Two electrons on a ring with a lattice of four wells

Two electrons (ħ = m = 1) move in the continuum on a ring of circumference 12, with −6 ≤ x ≤ 6, in the potential v(x) = −2 cos(πx/1.5). They have the softened Coulomb repulsion w(r) = 2/√(r² + 0.0625) along the chord r = (12/π)|sin(πΔx/12)|. E is the lowest singlet without flux. What does a flux Φ of half a quantum do?

Bounds, including those on w and one-electron levels, are rounded outwards (lower ones down, upper ones up). Tabulated gaps come from the printed numbers.

The lowest one-electron levels are:
Φ | orbital | free wavenumber | energy to first order in v | certified at least
0 | 1 | 0 | 0 + 0 | −0.714
0 | 2, 3 | ±(1/6)π | 0.137 + 0 ± 0 | −0.676, −0.676
0 | 4, 5 | ±(1/3)π | 0.548 + 0 ± 1.000 | −0.634, 1.269
½ | 1, 2 | ±(1/12)π | 0.034 + 0 ± 0 | −0.704, −0.704
Dropping w gives E ≥ −2 × 0.714 = −1.428, and w ≥ w(12/π) ≥ 0.522 raises that to −0.906.

A preliminary trial state gives E ≤ −0.83. Bazley's inequality w ≥ P[P(w + c)⁻¹P]⁻¹P − c holds for any projection P and shift c > 0. If P keeps the orbital products with energy under the cutoff −0.83 + c, all others stay at or above −0.83, and a finite matrix gives the bound. For the orbitals (1,1) alone, ⟨w⟩ ≈ 1.581 would become 1/0.5032 − 1 ≈ 0.987 at c = 1. The cutoff 0.17 keeps ten singlets and gives −0.835.

Rayleigh–Ritz gives upper bounds, and gaps are relative to w's effect, 0.594.
c | cutoff | states | lower | upper | gap | time
1 | 0.17 | 10 | −0.83402 | −0.83352 | 0.084% | 30 ms
3 | 2.17 | 30 | −0.833854 | −0.833812 | 0.0071% | 30 ms
10 | 9.17 | 112 | −0.8338455 | −0.8338446 | 0.00015% | 50 ms
At the fixed cutoff 2.17, c = 0.15 gives −0.8339710, c = 1.5 gives −0.8338783, c = 3 gives −0.8338536 and c = 3.3 gives only the omitted states' 2.17 − 3.3 = −1.13. Altogether −0.8338455 ≤ E ≤ −0.8338446. Even without w, the enclosures of the orbital energies would leave a gap of 7.0×10⁻⁷.

The same method encloses the other states.
state | bound without w | main orbitals and weight | lower | upper | minus E
lowest triplet at Φ = 0 | −1.390 | degenerate | −0.8265195 | −0.8265186 | [0.0073251, 0.0073269]
lowest singlet at Φ = ½ | −1.408 | degenerate | −0.8265244 | −0.8265236 | [0.0073202, 0.0073219]
lowest triplet at Φ = ½ | −1.408 | degenerate | −0.8338358 | −0.8338348 | [0.0000088, 0.0000107]
The flux raises the ground state by between 0.0000088 and 0.0000107. The ground state is a singlet at Φ = 0 and a triplet at Φ = ½.

Other repulsions give:
w | ground state at Φ = 0 | at Φ = ½ | shift
0.2/√(r² + 0.0625) | singlet [−1.34521, −1.34519] | triplet [−1.34277, −1.34276] | [0.00242, 0.00245]
0.5/√(r² + 0.0625) | singlet [−1.25253, −1.25252] | triplet [−1.25196, −1.25195] | [0.00056, 0.00058]
1/√(r² + 0.0625) | singlet [−1.10857, −1.10856] | triplet [−1.10846, −1.10845] | [0.00010, 0.00012]
3/√(r² + 0.0625) | singlet [−0.56459, −0.56458] | triplet [−0.56459, −0.56458] | [−0.00001, 0.00001]